Inner projections for two charged anyons with statistics parameter 2/5 in a trap

Two anyons in a plane gain the phase exp(iπα), α = 2/5, on exchange, and their wavefunction vanishes at contact. They have H = ½(p₁² + p₂² + r₁² + r₂²) + V in oscillator units, with V = 2/r at distance r. E is the third level with relative angular momentum α and an unexcited centre of mass.

Bounds are rounded outwards (lower ones down, upper ones up). Gaps come from the printed numbers.

Write the state as f(r) times the free r^(2/5) exp(−r²/4). On f, H = 12/5 + K + V, and means ⟨…⟩ have the weight r^(9/5) exp(−r²/2). Here Krᵏ = k rᵏ − k(k + 4/5) rᵏ⁻², so Kr = −(9/5)/r + r, Kr² = −28/5 + 2r², Kr³ = −(57/5)r + 3r³ and Kr⁴ = −(96/5)r² + 4r⁴. Its levels are 0, 2, 4, 6, 8, … ⟨Krᵏ⟩ = 0 and ⟨r⟩ = μ = √2 Γ(19/10)/Γ(7/5) ≈ 1.532963 give ⟨r⁻¹⟩ = (5/9)μ, ⟨r²⟩ = 14/5, ⟨r³⟩ = (19/5)μ, ⟨r⁴⟩ = 336/25, ⟨r⁵⟩ = (551/25)μ, ⟨r⁶⟩ = 11424/125, ⟨r⁷⟩ = (21489/125)μ, ⟨r⁸⟩ = 502656/625 and ⟨r⁹⟩ = (1052961/625)μ.

Schwarz's inequality gives V ≥ |g⟩⟨g|/⟨g²/V⟩ for any g. Choosing g = (K − ε)f makes this weaker repulsion solvable: it lifts as many of K's levels above ε as the quadratic form G = ⟨fg⟩ + ⟨g²/V⟩ has negative directions. Try f = 1 − (5/7)r² + (25/336)r⁴, with Kf = 4 − (20/7)r² + (25/84)r⁴ and 1/V = r/2:
⟨f²⟩ = ⟨1 − (10/7)r² + (775/1176)r⁴ − (125/1176)r⁶ + (625/112896)r⁸⟩ = 1 − 4 + 62/7 − 68/7 + 187/42 = 25/42
⟨rf²⟩ = ⟨r − (10/7)r³ + (775/1176)r⁵ − (125/1176)r⁷ + (625/112896)r⁹⟩ = μ − (38/7)μ + (17081/1176)μ − (7163/392)μ + (7163/768)μ = (14425/12544)μ.
So G ≈ 0.88142(ε − 4)² − 0.59524(ε − 4), negative from 4.000 to 4.675. Hence E − 12/5 ≥ 4.675.

At ε = 5.126, one of three levels must be lifted:
f = 1 + 0.2511r + 0.5838r² − 1.202r³ + 0.3082r⁴
g = −0.45198/r − 8.39528 + 12.6667614r − 7.7423988r² + 2.555452r³ − 0.3470332r⁴
⟨fg⟩ ≈ −1.73473
⟨g²/V⟩ ≈ 1.73368.
G ≈ −0.00105 < 0, so E − 12/5 ≥ 5.126. Bazley's projection on 3, 4, 8, 16 and 32 of K's eigenfunctions gives 4.904, 5.029, 5.109, 5.134 and 5.1444.

Building f from the first n of 1, r, r², …, with Rayleigh–Ritz in the same, encloses E − 12/5. Gaps are relative to V's shift of this level, about 1.15.
n | lower | upper | gap | time
6 | 5.153901 | 5.153919 | 0.0016% | 20 ms
8 | 5.1539167883 | 5.1539167902 | 1.7×10⁻⁷% | 30 ms
So 7.5539167883 ≤ E ≤ 7.5539167902.